Seven quantum particles joined as a network of 10 bonds: bounds from springs

Seven distinguishable particles of mass 1 move in the three-dimensional continuum at zero total momentum. They are bonded along 12, 16, 17, 27, 34, 37, 45, 47, 57, 67, and H = Σpᵢ²/2mᵢ + Σ_bonds v(r), with ħ = 1. Bound the ground-state energy E for v = ln r and v = r⁴.

Bounds are rounded outwards (lower ones down, upper ones up), and the constants in their formulas in the safe direction; error margins can move even an exact value by one in its last digit. Percentages come from the printed numbers.

If the kinetic energy is at least Σap², with each p conjugate to its bond, then E is at least the sum of the lowest levels e(a) of ap² + v. The naive split divides each particle's 1/2m equally among its bonds. Any springs kr²/2 on the bonds give a split that wastes nothing: if their ground state has ⟨r²⟩ = (3/2)D on a bond, then a = kD²/2 and p = Σₗ⟨rₗ·r⟩pₗ/⟨r²⟩ (optimized Hall–Post). In the tables D, a and e are rounded down in turn, and sums count each bond of a row. For k = 1 the normal modes' z = ω² solve (z − 1)(z − 2)²(z − 4)²(z − 7) = 0, and are 1, 2, 2, 4, 4, 7, so Σω = ΣD ≈ 10.47.
bonds | naive a | D | a
12, 16, 34, 45 | 1/6 + 1/4 = 5/12 | 1.10355 | 0.60891
17, 47 | 1/6 + 1/12 = 1/4 | 0.94095 | 0.44269
27, 37, 57, 67 | 1/4 + 1/12 = 1/3 | 1.04451 | 0.54550

For v = ln r, scaling gives e(a) ≥ 1.04433 + (ln a)/2. The best springs obey k ∝ 1/D, solved by iteration (0.07 s) and rounded.
bond | naive e | e at k = 1 | tuned k | D | a | e
12 (×4) | 0.6065 | 0.7962 | 0.82 | 1.19487 | 0.58536 | 0.7765
17 (×2) | 0.3511 | 0.6368 | 1 | 0.97991 | 0.48011 | 0.6774
27 (×4) | 0.4950 | 0.7413 | 0.88 | 1.11457 | 0.54659 | 0.7423
Summing over bonds gives E ≥ 5.1082 (naive), 7.4236 (k = 1) and 7.4300 (tuned k). Parabolas α + 0.463 kr²/2 that touch v lie above it, so envelope theory gives Σα + (3/2)Σω ≤ −0.4972 + 14.7036 × √0.463, and E ≤ 9.5078. A Gaussian with variances sD has ⟨H⟩ ≤ 3.6759/s + 5 ln s + 4.2010, so E ≤ 7.6629 at s = 0.735. Write it as exp(−ρ²/4s). Any function of this hyperradius ρ sees at most −0.81687∇² + 10 ln ρ − 9.9679 in 18 dimensions, the operator that reproduces those terms, so E ≤ 7.6168.
Thus 7.4300 ≤ E ≤ 7.6168. Relative to ⟨T⟩ = 5, the three splits fall short by 50%, 3.9% and 3.7%, and the envelope misses by 38%. Tuning the springs closes 3% of the gap left at k = 1.

For v = r⁴, scaling gives e(a) ≥ 3.79967 a^(2/3). The best springs obey k ∝ D, solved by iteration (0.06 s) and rounded.
bond | naive e | e at k = 1 | tuned k | D | a | e
12 (×4) | 2.119 | 2.72969 | 1 | 1.11682 | 0.62364 | 2.77354
17 (×2) | 1.507 | 2.20705 | 0.87 | 0.97754 | 0.41567 | 2.11630
27 (×4) | 1.826 | 2.53673 | 0.96 | 1.06688 | 0.54635 | 2.53937
Summing over bonds gives E ≥ 18.794 (naive), 25.47978 (k = 1) and 25.48424 (tuned k). Parabolas α + 3.55 kr²/2 that touch v lie below it, so envelope theory gives Σα + (3/2)Σω ≥ −7.247 + 15.397 × √3.55, and E ≥ 21.763. A Gaussian with variances sD has ⟨H⟩ ≤ 3.8495/s + 171.81 s², so E ≤ 25.807 at s = 0.224. Functions of its hyperradius see at most −0.85545∇² + 0.47726 ρ⁴ in 18 dimensions, so E ≤ 25.722.
Thus 25.48424 ≤ E ≤ 25.722. Relative to the best upper bound, the three splits fall short by 27%, 0.94% and 0.92%, and the envelope misses by 15%. Tuning the springs closes 2% of the gap left at k = 1.